Ground-state bootstrap of coupled anharmonic modes

On the whole of ℝ², with ħ = 1, H = 0.5p_x² + 0.25p_y² + V and
  V = −2x² + x⁴ + y⁴ + x²y² + 0.5xy².
Bound the ground energy E₀ on both sides.

Bounds, including derived ones, are rounded outwards (lower ones down, upper ones up). Widths, growth factors and percentages come from the printed numbers, and keep two significant digits.

The ground state is invariant under y → −y. The partial derivatives of V are
  V_x = 4x³ + 2xy² + 0.5y² − 4x
  V_y = 2x²y + 4y³ + xy
Stationarity, ⟨[H, O]⟩ = 0, gives
  O = xp_x: ⟨p_x²⟩ = 4⟨x⁴⟩ + 2⟨x²y²⟩ + 0.5⟨xy²⟩ − 4⟨x²⟩
  O = yp_y: ⟨p_y²⟩ = 4⟨x²y²⟩ + 8⟨y⁴⟩ + 2⟨xy²⟩
  O = p_x: 4⟨x³⟩ + 2⟨xy²⟩ + 0.5⟨y²⟩ − 4⟨x⟩ = 0
So E₀ = ⟨ε⟩, with ε = 3x⁴ + 3x²y² + 3y⁴ + 1.25xy² − 4x².

Every state has ⟨O†O⟩ ≥ 0, and the ground state also has ⟨O†[H, O]⟩ ≥ 0, as O cannot lower its energy. For O = ∂_x + W, with a polynomial W, these are ⟨P⟩ ≥ 0 and ⟨N⟩ ≥ 0, where
  P = xV_x + W² − W_x, N = ½V_xx − 2WV_x + 0.5W_x² + 0.25W_y², and likewise in the other variables, with their own ⟨p²⟩ from above as the first term of P.

From below:
  O = ∂_x − 0.1 + 0.5x − 0.1x² + 0.8y²: P₁ = 4.01x⁴ + 1.84x²y² + 0.64y⁴ − 0.1x³ + 1.3xy² − 3.73x² − 0.16y² + 0.1x − 0.49
  O = ∂_y + 2.4y: P₂ = 4x²y² + 8y⁴ + 2xy² + 5.76y² − 2.4
  ε − 0.5P₁ − 0.25P₂ = 0.995x⁴ + 1.08x²y² + 0.68y⁴ + 0.05x³ + 0.1xy² − 2.135x² − 1.36y² − 0.05x + 0.845
This equals −0.38 + vᵀGv, where the positive pivots of G's Gaussian elimination show that it is a sum of squares:
  v = (y², x², x, 1), G = [0.68, 0.54, 0.05, −0.68; 0.54, 0.995, 0.025, −1.08; 0.05, 0.025, 0.025, −0.025; −0.68, −1.08, −0.025, 1.225], pivots ≈ 0.68, 0.57, 0.021, 0.024
Hence E₀ ≥ −0.38.

From above:
  O = ∂_x + 2.2x: N₃ = −17.6x⁴ − 8.8x²y² − 2.2xy² + 23.6x² + y² + 0.42
  O = ∂_y + 3.4y: N₄ = −13.6x²y² − 27.2y⁴ − 6.8xy² + x² + 6y² + 0.5x + 2.89
  −ε − 0.174N₃ − 0.146N₄ + 0.013V_x = 0.0624x⁴ + 0.5168x²y² + 0.9712y⁴ + 0.052x³ + 0.1516xy² − 0.2524x² − 1.0435y² − 0.125x − 0.49502
This equals −0.82 + 0.048x²y² + vᵀGv:
  v = (y², x², x, 1), G = [0.9712, 0.2344, 0.0758, −0.52175; 0.2344, 0.0624, 0.026, −0.14; 0.0758, 0.026, 0.0276, −0.0625; −0.52175, −0.14, −0.0625, 0.32498], pivots ≈ 0.97, 0.0058, 0.011, 0.0098
Hence E₀ ≤ 0.82.

Give weight 1 to x and y and weight 2 to each momentum. Both conditions, for all O up to a total weight, and stationarity, for products of two such O, form a semidefinite program in the moments. Its least and greatest ⟨H⟩ bound E₀, and its duals are checked exactly. The width between the bounds is relative to the zero-point energy, E₀ − min V ≈ 1.40.

constraints | free moments | lower | upper | width | seconds
⟨V⟩ with position moments only | 8 | −1.0001 | none | — | 0.02
weight 2, without ⟨O†[H, O]⟩ ≥ 0 | 7 | −0.33 | none | — | 0.03
weight 2 (8 operators) | 10 | −0.33 | 0.77 | 0.79 | 0.04
weight 3 (16 operators) | 20 | 0.367 | 0.62 | 0.18 | 0.08
weight 4 (30 operators) | 30 | 0.39584 | 0.439 | 0.031 | 0.2
weight 5 (50 operators) | 48 | 0.3961324 | 0.39658 | 3.2×10⁻⁴ | 0.7
weight 6 (80 operators) | 65 | 0.39613549 | 0.3961375 | 1.4×10⁻⁶ | 3
weight 7 (120 operators) | 93 | 0.39613556 | 0.39613557 | 7.1×10⁻⁹ | 15

Trial states give E₀ ≤ 0.4014 (Hartree product) and E₀ ≤ 0.39613557 (44 oscillator states a variable). The bootstrap's upper bound passes the first at weight 5.

With constraints left out at weight 5, each bound's distance from the opposite end of the best interval, [0.39613556, 0.39613557], grows by the factor in brackets:

restriction | lower | upper
no product of two momenta | 0.39571 (×130) | 0.441 (×100)
⟨O†O⟩ only without momenta | 0.3939 (×710) | 0.409 (×29)
⟨O†[H, O]⟩ ≥ 0 only to weight 4, stationarity kept | 0.39584 (×93) | 0.439 (×96)
⟨O†O⟩ only to weight 4 | 0.396100 (×11) | 0.4041 (×18)
no O of weight 5 acts on y | 0.39603 (×33) | 0.3997 (×8.0)

The same constraints bound other means. The further columns are uncertified.

mean of | certified at weight 5 | a loose optimum at weight 2, without ⟨O†[H, O]⟩ ≥ 0 | Hartree product state
x | [−0.10827, −0.10762] | −0.013 | −0.12
x² | [0.53477, 0.53489] | 0.96 | 0.53
y² | [0.20251, 0.20254] | 0.21 | 0.20
x²y² | [0.10146, 0.10150] | 0.20 | 0.11
x⁴ | [0.64160, 0.64188] | 0.92 | 0.64
p_x² | [0.61611, 0.61683] | 0.26 | 0.62

The covariance of x² and y² is in [−0.006877, −0.006796], so they are anticorrelated. A Gaussian with variances 0.42 and 0.2, centred at (−0.07, 0), gives E₀ ≤ 0.500, above the best upper bound by 7.4% of the zero-point energy. The harmonic approximation min V + ½Σω, with min V ≈ −1 and ω ≈ 0.71, 2.83, gives 0.77, which is provably too high.